The second electron miniband of a GaAs/AlGaAs superlattice with eight layers in 20.4 nm

At zero in-plane momentum, an electron's envelope u(z) has H = −(d/dz) p (d/dz) + V, with p = (38.1/m) meV nm² for a relative mass m. These model layers repeat without end:

layer | material | d (nm) | V (meV) | m
1 | Al0.4Ga0.6As | 2 | 330 | 0.1
2 | GaAs | 4 | 0 | 0.067
3 | Al0.1Ga0.9As | 1.2 | 85 | 0.075
4 | Al0.4Ga0.6As | 2.5 | 330 | 0.1
5 | GaAs | 4 | 0 | 0.067
6 | Al0.4Ga0.6As | 1.5 | 330 | 0.1
7 | GaAs | 4 | 0 | 0.067
8 | Al0.1Ga0.9As | 1.2 | 85 | 0.075

Enclose miniband 2 for all Bloch vectors, in meV.

All bounds are rounded outwards (lower ones down, upper ones up). Widths, gaps and percentages come from the printed bounds.

A free (Neumann) cut lets u jump, so it can only lower the levels. A hard (Dirichlet) one forces u = 0, and can only raise them. Neither leaves any dependence on the Bloch vector. Cutting all eight interfaces leaves boxes with levels V + p(jπ/d)², from j = 0 if free and j = 1 if hard. Here p ≈ 381, 569, 508, 381, 569, 381, 569, 508 and pπ²/d² ≈ 940, 351, 3482, 602, 351, 1671, 351, 3482. Rounded outwards, the free levels start 0, 0, 0 and the hard ones 351, 351, 351.

Cutting through the middles of layers 1, 4 and 6 leaves three wells.

between layers | lowest free levels ≥ | lowest hard levels ≤
1 and 4 | 75.2, 279.6 | 106.2, 417.8
4 and 6 | 80.1 | 144.5
6 and 1 | 68.6, 274.8 | 115.1, 455.7

Sorted, these put miniband 2 in [75.2, 115.1] and miniband 3 above 80.1, which doesn't separate them.

Each level is certified by a count. A layer's solution with end values u and w gives ⟨H − E⟩ = a(u² + w²) − 2buw, where q = √(|E − V|/p), a = pq cot qd and b = pq/sin qd (hyperbolic if E < V). Adding these forms gives an exact Schur complement, a cyclic matrix in which neighbouring interfaces couple by −b (the last by +b if u is antiperiodic). So the levels below E number Σ ⌊qd/π⌋, over layers with E > V, plus that matrix's negative pivots (Wittrick–Williams).

By Floquet theory the bottom of miniband 2 is the second antiperiodic level. At E = 87, with p and q unrounded in the later columns:

layer | E − V | q | qd | a | b
1 | −243 | 0.7986 | 1.597 | 330.28 | 128.47
2 | 87 | 0.3911 | 1.565 | 1.39 | 222.43
3 | 2 | 0.0627 | 0.075 | 422.53 | 423.73
4 | −243 | 0.7986 | 1.997 | 315.71 | 84.20
5 | 87 | 0.3911 | 1.565 | 1.39 | 222.43
6 | −243 | 0.7986 | 1.198 | 365.27 | 202.08
7 | 87 | 0.3911 | 1.565 | 1.39 | 222.43
8 | 2 | 0.0627 | 0.075 | 422.53 | 423.73

From the interface before layer 1, the diagonal is 752.81, 331.67, 423.92, 738.24, 317.10, 366.66, 366.66, 423.92 and the corner entry 423.73. These rounded entries have pivots 753, 310, 264, 58.6, 196, 114, 9.9, −223, of the same signs as the exact ones, so the count is 0 + 1 = 1 and the bottom is above 87.

The top of miniband 2 is the second periodic level. At E = 95.1:

layer | E − V | q | qd | a | b
1 | −234.9 | 0.7852 | 1.570 | 326.207 | 130.053
2 | 95.1 | 0.4089 | 1.636 | −15.133 | 233.041
3 | 10.1 | 0.1410 | 0.169 | 419.286 | 425.360
4 | −234.9 | 0.7852 | 1.963 | 311.198 | 85.717
5 | 95.1 | 0.4089 | 1.636 | −15.133 | 233.041
6 | −234.9 | 0.7852 | 1.178 | 361.849 | 203.562
7 | 95.1 | 0.4089 | 1.636 | −15.133 | 233.041
8 | 10.1 | 0.1410 | 0.169 | 419.286 | 425.360

From the interface before layer 1, the diagonal is 745.493, 311.074, 404.153, 730.484, 296.065, 346.716, 346.716, 404.153 and the corner entry −425.360. These rounded entries have pivots 745, 288, 216, −108, 364, 198, 137, −0.96, of the same signs as the exact ones, so the count is 0 + 2 = 2 and the top is below 95.1.

Bisecting on the same count gives the levels for each choice of cut:

cut at | bottom ≥ | top ≤ | excess over the last row's width | time
every interface | 0 | 351 | 4288% | –
every barrier | 75.2 | 115.1 | 399% | 0.4 s
middle of layer 1 only | 79.2 | 99.9 | 159% | 0.1 s on average
middle of layer 2 only | 78.1 | 118.8 | 409% | –
middle of layer 3 only | 79.4 | 117.8 | 380% | –
middle of layer 4 only | 86.77 | 96.26 | 19% | –
middle of layer 5 only | 86.9 | 97.5 | 33% | –
middle of layer 6 only | 84.1 | 110.1 | 225% | –
middle of layer 7 only | 79.8 | 108.3 | 256% | –
middle of layer 8 only | 85.8 | 99.5 | 71% | –
no cut | 87.09 | 95.09 | – | 0.1 s

The free cut in layer 1 loses about 7.9 at the bottom. Adding γu² just after it and subtracting γu² just before it changes nothing in the uncut crystal, but makes the bound 85.37 at γ = 180, 87.09 at γ = 350 and 84.83 at γ = 700 meV nm. These γ are chosen from the uncut crystal's edge state, as about half, once and twice its p(du/dz)/u ≈ 352 there.

With no cut, the bottom is also at most 87.10 and the top at least 95.08, so the width lies in [7.98, 8.00]. Miniband 1 ends in [77.21, 77.22], so the gap below lies in [9.87, 9.89]. Miniband 3 starts in [118.74, 118.75], so the gap above lies in [23.65, 23.67].